Lehmann's bounds on two ¹A₁ levels of BeHe₂⁶⁺ (isosceles triangle with apex angle 45°, R = 1 bohr)

Two electrons move in the continuum around fixed nuclei: He(1) and He(2) are each a distance R from Be, at an angle of 45°, where R = 1. In atomic units Ĥ = h₁ + h₂ + 1/r₁₂, with h = −∇²/2 − 2/r_He(1) − 4/r_Be − 2/r_He(2). Energies omit the nuclear repulsion, 4/0.7654 + 2·8/1 ≈ 21.226. The point group is C2v, with He(1) at (0, 0.38, −0.46), Be at (0, 0, 0.46) and He(2) at (0, −0.38, −0.46). In the sector ¹A₁ (totally symmetric), the levels are E₀ ≤ E₁ ≤ …, with each multiplet counted once. Enclose the lowest few together.

Energy bounds are rounded outwards (lower ones and ρ down, upper ones up), and certified gaps are rounded up. The height above E₀ and its percentage come from the printed bounds.

The states of h below −1.59 are counted by the eigenvalues above 1 of its Birman–Schwinger kernel. Expanding that in 1950 Sturmians, with a bound on the rest, shows that eigenvalue number 30 is at most 0.959, so there are only 29: 12×a₁ + 7×b₂ + 7×b₁ + 3×a₂. Gaussian orbitals |i⟩ approximate those, and 4×a₁ + 2×b₂ + 2×b₁ + a₂ more allow for correlation. Bounds on their residuals prove h ≥ Σ eᵢ|i⟩⟨i| − 1.59(1 − P), where P projects on all 38. These are the main ones used below, with their radius about the centre of charge, their mean inverse distance from each kind of centre (which shows where they sit) and their e:

orbital | √⟨r²⟩ | ⟨1/r_He(1)⟩ | ⟨1/r_Be⟩ | e
1a₁ | 0.588 | 1.12 | 3.79 | −12.185
2a₁ | 0.759 | 1.98 | 1.47 | −8.432
3a₁ | 1.4 | 0.73 | 1.12 | −4.496
4a₁ | 1.3 | 1.03 | 1.05 | −3.988
5a₁ | 1.7 | 0.77 | 0.77 | −3.450
6a₁ | 1.6 | 0.75 | 0.73 | −3.206

Without repulsion a configuration has its bare energy, the sum of its e. A state with an electron outside P is only known to lie above −12.185 − 1.59 = −13.775, a ceiling on every bound from these orbitals. Bazley's projection restores part of the repulsion: by Cauchy–Schwarz, 1/r₁₂ is at least the operator that is (Q r₁₂ Q)⁻¹ on a set Q of configurations and 0 elsewhere, so that replacement lowers every level.

Alone in Q, a configuration is lifted by 1/⟨r₁₂⟩, which is less than its true ⟨1/r₁₂⟩, while the others stay at their bare energies. The lowest few are:

sector | configuration | bare | ⟨r₁₂⟩ | bare + 1/⟨r₁₂⟩ | ⟨1/r₁₂⟩
¹A₁ | (1a₁)² | −12.185 − 12.185 = −24.370 | 0.5851 | −22.66 | 2.36
¹A₁ | 1a₁ 2a₁ | −12.185 − 8.432 = −20.617 | 0.9158 | −19.53 | 1.52
¹A₁ | (2a₁)² | −8.432 − 8.432 = −16.864 | 0.8834 | −15.73 | 1.53
¹A₁ | 1a₁ 3a₁ | −12.185 − 4.496 = −16.681 | 1.281 | −15.90 | 1.09
¹A₁ | 1a₁ 4a₁ | −12.185 − 3.988 = −16.173 | 1.396 | −15.46 | 1.03
¹A₁ | 1a₁ 5a₁ | −12.185 − 3.450 = −15.635 | 1.714 | −15.05 | 0.751
¹A₁ | 1a₁ 6a₁ | −12.185 − 3.206 = −15.391 | 1.592 | −14.76 | 0.743

That projection supplies a ρ ≤ Eₙ. Take the lowest n Ritz functions ψ of K correlated Gaussians, with upper bounds λ and residuals r = (Ĥ − λ)ψ. If their matrix of (Ĥ − x)(Ĥ − ρ) has k negative eigenvalues, then at least k levels lie between x and ρ, so Eₙ₋ₖ > x. That is Lehmann's bound. Even with half its kinetic energy, h is certified to stay above −22. So with T the electrons' kinetic energy and any s > 0, Ĥ + c ≥ (T + s)/2 for c = 44 + s/2. Dividing the product by Ĥ + c gives a weighted bound, in which (ρ + c)μ takes the place of ‖r‖² when x is near λ, for a certified μ ≥ 2⟨r|(T + s)⁻¹|r⟩. For comparison, "one by one" estimates the gap from applying that to single functions from the top down, each taking as its ρ the better of the result for the level above and Bazley's bound on it.

¹A₁ has 16·17/2 (a₁⊗a₁) + 9·10/2 (b₂⊗b₂) + 9·10/2 (b₁⊗b₁) + 4·5/2 (a₂⊗a₂) = 236 configurations. With Q made from the lowest orbitals:

orbitals | size of Q | E₀ ≥ | E₁ ≥ | E₂ ≥
1 | 1 | −22.661 | −20.617 | −16.864
2 | 3 | −22.594 | −19.431 | −16.681
3 | 4 | −22.589 | −19.426 | −16.681
4 | 5 | −22.585 | −19.425 | −16.681
6 | 12 | −22.540 | −19.375 | −15.867
9 | 21 | −22.530 | −19.361 | −15.853
13 | 34 | −22.527 | −19.359 | −15.851
29 | 140 | −22.509 | −19.340 | −15.817
33 | 183 | −22.448 | −19.292 | −15.767
38 | 236 | −22.362 | −19.230 | −15.744

Take n = 2, ρ = −15.744, s = 10 and c = 49. In brackets is each Ritz value's gap to its weighted lower bound, with both rounded outwards:

K | λ₀ | λ₁ | seconds
8 | −22.078 (1.122) | −18.973 (2.263) | 0.2
16 | −22.167 (0.283) | −19.077 (0.642) | 0.3
32 | −22.187 (0.042) | −19.102 (0.141) | 0.8
64 | −22.1907 (0.0067) | −19.108 (0.018) | 2.6
128 | −22.19117 (0.00063) | −19.1092 (0.0022) | 9.8
256 | −22.191213 (0.000072) | −19.10936 (0.00024) | 37

At K = 256, the certified gaps compare with the estimates from the matrix's diagonal alone:

level | ‖r‖²/(ρ − λ) | unweighted gap | μ(ρ + c)/(ρ − λ) | weighted gap | one by one
E₀ | 1.70/6.447213 ≈ 0.26 | 0.27 | 1.39×10⁻⁵·33.256/6.447213 ≈ 7.2×10⁻⁵ | 0.000072 | 0.00013
E₁ | 1.48/3.36536 ≈ 0.44 | 0.44 | 2.34×10⁻⁵·33.256/3.36536 ≈ 0.00023 | 0.00024 | 0.00023

level | leading configurations (uncertified) | best enclosure | height above E₀
E₀ | (1a₁)² 96% | [−22.191285, −22.191213] | —
E₁ | 1a₁ 2a₁ 95% | [−19.10960, −19.10936] | [3.081613, 3.081925] (±0.0051%)